Density-matrix bounds for diboron dioxide (OBBO) as the B1–O1 bond stretches, (6e, 6o)

The model geometry is linear, with these bond lengths in Å: B1–O1, B2–O2 1.20; B1–B2 1.65. From there B1–O1 is set to r = 1, 1.2, 1.4, 1.7, 2, 2.4 and 3 Å, the pieces moving rigidly. At each point H is the Coulomb Hamiltonian of 6 electrons in the 6 natural orbitals of a ¹A₁ CASSCF/STO-3G solution, with 10 inner orbitals (8 a₁, 1 b₁, 1 b₂) kept full. This finite model is defined by its integrals in double precision, and its lower bounds say nothing about the continuum.

Orbitals at 1.2 Å (C2v labels; main atomic weights):
1 (a₁): σ(B1–O1); O1 2p 66%, B1 2p 20%
2 (b₁), 3 (b₂): π(B1–O1); O1 2p 71%, B1 2p 28%
4 (b₁), 5 (b₂): π*(B1–O1); B1 2p 69%, O1 2p 29%
6 (a₁): σ*(B1–O1); B1 2s 42%, B1 2p 25%, O1 2s 16%

E(r) is H's lowest singlet eigenvalue, in millihartree (mEh) from −196.525 hartree. The correlation energy will mean its depth below the restricted Hartree–Fock solution of H that is reached from Φ, the closed-shell determinant of these orbitals with most weight in that state. How do the lower bounds hold up along this path, and do MP2 or coupled cluster fall below them?

Energy bounds are rounded outwards (lower ones down, upper ones up), and MP2, CCSD and CCSD(T) energies towards E. The bounds' gaps, and the percentages that follow, come from the printed numbers.

⟨H⟩ is linear in the one- and two-electron density matrices (the moments), so its minimum under conditions that every state obeys is a lower bound, here certified in interval arithmetic. The minimizing moments are called the optimum. With annihilators a, occupations n = a†a and their total N, ⟨B†B⟩ ≥ 0 for any linear combination B of monomials aa (D), a†a† (Q) or a†a (G). For aaa (T1) or a†aa (T2), the three-electron terms cancel in ⟨B†B + BB†⟩ ≥ 0. The moments are spin-invariant, and obey the sum rules ⟨X(N − 6)⟩ = ⟨XS_z⟩ = 0 for X = 1 or a†a.

Full CI gives the trial state Ψ (¹A₁), which is numerically exact, so the gaps below are the lower bounds' own slack.
r | natural occupations | weight of Φ | correlation energy | E ≤
1 Å | 1.99 1.96 1.96 0.04 0.04 0.01 | 0.96 | 84.7 | 19.154
1.2 Å | 1.98 1.93 1.93 0.06 0.06 0.02 | 0.93 | 117 | −119.048
1.4 Å | 1.96 1.90 1.90 0.10 0.10 0.04 | 0.89 | 153 | −77.349
1.7 Å | 1.91 1.82 1.82 0.18 0.18 0.09 | 0.79 | 198 | 55.79
2 Å | 1.78 1.70 1.70 0.30 0.30 0.22 | 0.60 | 193 | 166.80
2.4 Å | 1.54 1.54 1.46 0.54 0.46 0.46 | 0.15 | 165 | 236.03
3 Å | 1.99 1.14 1.03 0.97 0.86 0.01 | 0.18 | 165 | 255.362

Lower bounds, with each gap as a share of the correlation energy:
r | DQ | DQG | DQG+T1 | DQG+T1+T2
1 Å | −311 (390%) | 16.74 (2.9%) | 17.375 (2.1%) | 18.785 (0.44%)
1.2 Å | −648 (452%) | −123.87 (4.1%) | −122.76 (3.2%) | −119.837 (0.67%)
1.4 Å | −855 (508%) | −85.85 (5.6%) | −84.17 (4.5%) | −78.704 (0.89%)
1.7 Å | −1122 (595%) | 40.43 (7.8%) | 43.15 (6.4%) | 52.24 (1.8%)
2 Å | −1351 (786%) | 147.92 (9.8%) | 151.67 (7.8%) | 161.48 (2.8%)
2.4 Å | −1586 (1104%) | 226.20 (6.0%) | 228.00 (4.9%) | 233.42 (1.6%)
3 Å | −1819 (1257%) | 253.811 (0.94%) | 254.237 (0.68%) | 254.975 (0.23%)
mean seconds | 0.06 | 0.1 | 0.2 | 0.5

Next is the DQG optimum, uncertified. An eigenvalue is the least value of a condition's mean square over B with coefficients of norm 1 (– if above −10⁻⁵). At 2.4 Å and 3 Å another singlet is so close that the optimum may resemble a mixture of states.
r | DQG gap | largest difference from Ψ's occupations | T1 eigenvalue | T2 eigenvalue | gap closed by T1
1 Å | 2.414 | 0.0033 | −0.00079 | −0.0014 | 26%
1.2 Å | 4.822 | 0.0084 | −0.0016 | −0.0033 | 23%
1.4 Å | 8.501 | 0.017 | −0.0028 | −0.0063 | 20%
1.7 Å | 15.36 | 0.027 | −0.0076 | −0.014 | 18%
2 Å | 18.88 | 0.013 | −0.018 | −0.030 | 20%
2.4 Å | 9.83 | 0.060 | −0.035 | −0.042 | 18%
3 Å | 1.551 | 0.20 | −0.066 | −0.10 | 27%

At 1.2 Å, Ψ has the leading weights |222000⟩ 0.928, |211110⟩ 0.022, |202200⟩ 0.015 (digits are occupations of that point's natural orbitals, in order). The DQG optimum violates T1, for example on orbitals 1 [σ(B1–O1)], 2, 3 [π(B1–O1)] and 6 [σ*(B1–O1)]. Take B₁ = a₂↓a₂↑a₁↑, B₂ = a₃↓a₃↑a₁↑ and B₃ = a₆↓a₆↑a₁↑ (braces are anticommutators).
rounded mean of | Ψ | DQG
{B₁†, B₁} = n₁↑n₂↑n₂↓ + (1−n₁↑)(1−n₂↑)(1−n₂↓) = 1 − n₁↑ − n₂↑ − n₂↓ + n₁↑n₂↑ + n₁↑n₂↓ + n₂↑n₂↓ | 0.9471 | 0.9418
{B₂†, B₂} = n₁↑n₃↑n₃↓ + (1−n₁↑)(1−n₃↑)(1−n₃↓) | 0.9471 | 0.9418
{B₃†, B₃} = n₁↑n₆↑n₆↓ + (1−n₁↑)(1−n₆↑)(1−n₆↓) | 0.0007 | 0.0004
{B₁†, B₂} = [n₁↑ + (1−n₁↑)]a†₂↑a†₂↓a₃↓a₃↑ = a†₂↑a†₂↓a₃↓a₃↑ | 0.0037 | 0.0029
{B₁†, B₃} = [n₁↑ + (1−n₁↑)]a†₂↑a†₂↓a₆↓a₆↑ = a†₂↑a†₂↓a₆↓a₆↑ | −0.0168 | −0.0232
{B₂†, B₃} = [n₁↑ + (1−n₁↑)]a†₃↑a†₃↓a₆↓a₆↑ = a†₃↑a†₃↓a₆↓a₆↑ | −0.0168 | −0.0232
For B = B₁ + B₂ + 27B₃, the last column gives ⟨B†B + BB†⟩ = 0.9418 + 0.9418 + 729×0.0004 + 2×0.0029 − 54×0.0232 − 54×0.0232 = −0.3246, against 0.5975 in Ψ. Alone, this 3×3 block gives E ≥ −123.74, closing 2.7% of the gap.

That optimum also violates T2, for example on orbitals 1 [σ(B1–O1)], 3 [π(B1–O1)], 4, 5 [π*(B1–O1)] and 6 [σ*(B1–O1)]. Take B₁ = a†₄↓a₅↑a₃↑ and B₂ = a†₄↓a₆↑a₁↑.
rounded mean of | Ψ | DQG
{B₁†, B₁} = n₃↑(1−n₄↓)n₅↑ + (1−n₃↑)n₄↓(1−n₅↑) = n₄↓ − n₃↑n₄↓ + n₃↑n₅↑ − n₄↓n₅↑ | 0.00085 | 0.00062
{B₂†, B₂} = n₁↑(1−n₄↓)n₆↑ + (1−n₁↑)n₄↓(1−n₆↑) | 0.00106 | 0.00009
{B₁†, B₂} = [(1−n₄↓) + n₄↓]a†₃↑a†₅↑a₆↑a₁↑ = a†₃↑a†₅↑a₆↑a₁↑ | 0.00050 | 0.00068
In the last column the cross term's size exceeds the Cauchy–Schwarz limit √(0.00062×0.00009) = 0.00024. For B = B₁ − B₂, ⟨B†B + BB†⟩ = 0.00062 + 0.00009 − 2×0.00068 = −0.00065, against 0.00091 in Ψ. Alone, this 2×2 block gives E ≥ −123.85, closing 0.4% of the gap.

At 2 Å, where the DQG gap is largest in mEh, Ψ has the leading weights |222000⟩ 0.600, |211110⟩ 0.071, |212100⟩ 0.044. The DQG optimum violates T1, for example on orbitals 1 [σ(B1–O1)], 2 [π(B1–O1)] and 6 [σ*(B1–O1)]. Take B₁ = a₆↑a₂↓a₂↑ and B₂ = a₆↑a₁↓a₁↑.
rounded mean of | Ψ | DQG
{B₁†, B₁} = n₂↑n₂↓n₆↑ + (1−n₂↑)(1−n₂↓)(1−n₆↑) = 1 − n₂↑ − n₂↓ − n₆↑ + n₂↑n₂↓ + n₂↑n₆↑ + n₂↓n₆↑ | 0.103 | 0.124
{B₂†, B₂} = n₁↑n₁↓n₆↑ + (1−n₁↑)(1−n₁↓)(1−n₆↑) | 0.004 | −0.001
{B₁†, B₂} = [n₆↑ + (1−n₆↑)]a†₂↑a†₂↓a₁↓a₁↑ = a†₂↑a†₂↓a₁↓a₁↑ | 0.011 | 0.022
The last column's −0.001 for B₂ is already impossible, and the cross term makes it worse. For B = B₁ − 4B₂, ⟨B†B + BB†⟩ = 0.124 − 16×0.001 − 8×0.022 = −0.068, against 0.079 in Ψ. Alone, this 2×2 block gives E ≥ 148.33, closing 2.2% of the gap.

That optimum also violates T2, for example on orbitals 1 [σ(B1–O1)], 2 [π(B1–O1)], 4 [π*(B1–O1)] and 6 [σ*(B1–O1)]. Take B₁ = a†₄↓a₆↓a₆↑, B₂ = a†₂↓a₆↑a₁↓ and B₃ = a†₄↓a₆↑a₁↓.
rounded mean of | Ψ | DQG
{B₁†, B₁} = (1−n₄↓)n₆↑n₆↓ + n₄↓(1−n₆↑)(1−n₆↓) = n₄↓ − n₄↓n₆↑ − n₄↓n₆↓ + n₆↑n₆↓ | 0.1565 | 0.1774
{B₂†, B₂} = n₁↓(1−n₂↓)n₆↑ + (1−n₁↓)n₂↓(1−n₆↑) | 0.0338 | 0.0455
{B₃†, B₃} = n₁↓(1−n₄↓)n₆↑ + (1−n₁↓)n₄↓(1−n₆↑) | 0.0192 | 0.0103
{B₁†, B₂} = −[n₆↑ + (1−n₆↑)]a†₂↓a†₆↓a₄↓a₁↓ = −a†₂↓a†₆↓a₄↓a₁↓ | −0.0592 | −0.0879
{B₁†, B₃} = −[(1−n₄↓)n₆↑ − n₄↓(1−n₆↑)]a†₆↓a₁↓ = (n₄↓ − n₆↑)a†₆↓a₁↓ | −0.0095 | 0.0051
{B₂†, B₃} = −[n₁↓n₆↑ − (1−n₁↓)(1−n₆↑)]a†₄↓a₂↓ = (1 − n₁↓ − n₆↑)a†₄↓a₂↓ | 0.0043 | 0.0095
For B = B₁ + 2B₂ − 2B₃, the last column gives ⟨B†B + BB†⟩ = 0.1774 + 4×0.0455 + 4×0.0103 − 4×0.0879 − 4×0.0051 − 8×0.0095 = −0.0474, against 0.1353 in Ψ. Alone, this 3×3 block gives E ≥ 148.09, closing 0.9% of the gap.

At 3 Å, Ψ has the leading weights |211110⟩ 0.237, |222000⟩ 0.176, |220200⟩ 0.161. The DQG optimum violates T1, for example on orbitals 2 [σ(B1–O1)], 3 [π(B1–O1)], 4 [π*(B1–O1)] and 5 [σ*(B1–O1)]. Take B₁ = a₄↓a₄↑a₂↑ and B₂ = a₅↓a₄↑a₃↑.
rounded mean of | Ψ | DQG
{B₁†, B₁} = n₂↑n₄↑n₄↓ + (1−n₂↑)(1−n₄↑)(1−n₄↓) = 1 − n₂↑ − n₄↑ − n₄↓ + n₂↑n₄↑ + n₂↑n₄↓ + n₄↑n₄↓ | 0.283 | 0.363
{B₂†, B₂} = n₃↑n₄↑n₅↓ + (1−n₃↑)(1−n₄↑)(1−n₅↓) | 0.158 | −0.003
{B₁†, B₂} = [n₄↑ + (1−n₄↑)]a†₂↑a†₄↓a₅↓a₃↑ = a†₂↑a†₄↓a₅↓a₃↑ | −0.209 | −0.123
The last column's −0.003 for B₂ is already impossible, and the cross term makes it worse. For B = B₁ + 2B₂, ⟨B†B + BB†⟩ = 0.363 − 4×0.003 − 4×0.123 = −0.141, against 0.079 in Ψ. Alone, this 2×2 block, the better of two tried, gives E ≥ 253.877, closing 4.3% of the gap.

MP2, CCSD (iterated from the CISD amplitudes) and CCSD(T) are floating-point values for the same H, on the restricted Hartree–Fock solution that Φ relaxes to. A value below a lower bound is marked with the first rung that shows it. A – means that the method was not run, the reference being too poor, or did not converge. Unmarked values lie above E.
r | HOMO–LUMO gap (hartree) | MP2 | CCSD | CCSD(T)
1 Å | 0.97 | 27.9 | 21.6 | 19.48
1.2 Å | 0.77 | −111.5 | −112.3 | −118.47
1.4 Å | 0.62 | −71.9 | −62.0 | −76.89
1.7 Å | 0.47 | 99.8 | 91.1 | 50.1 < DQG+T1+T2
2 Å | 0.45 | 321.9 | 198.4 | 119.2 < DQG
2.4 Å | 0.48 | 388.0 | – | –
3 Å | 0.47 | 408.5 | – | –
CCSD(T) is below this H's exact energy at 1.7 Å and 2 Å, at 2 Å by at least 161.48 − 119.2 = 42.28 mEh (22% of the correlation energy).

One point's lower bound and another's upper bound enclose E(3 Å) − E(1.2 Å), which the trial energies put at 374.41.
conditions | at least | at most | width over that
DQG | 253.811 − (−119.048) = 372.859 | 255.362 − (−123.87) = 379.232 | 1.7%
DQG+T1 | 254.237 − (−119.048) = 373.285 | 255.362 − (−122.76) = 378.122 | 1.3%
DQG+T1+T2 | 254.975 − (−119.048) = 374.023 | 255.362 − (−119.837) = 375.199 | 0.31%
DQG proves that 1.2 Å is the lowest of these points in this orbital space, whereas DQ cannot rule out 1 Å, 1.4 Å, 1.7 Å, 2 Å, 2.4 Å or 3 Å.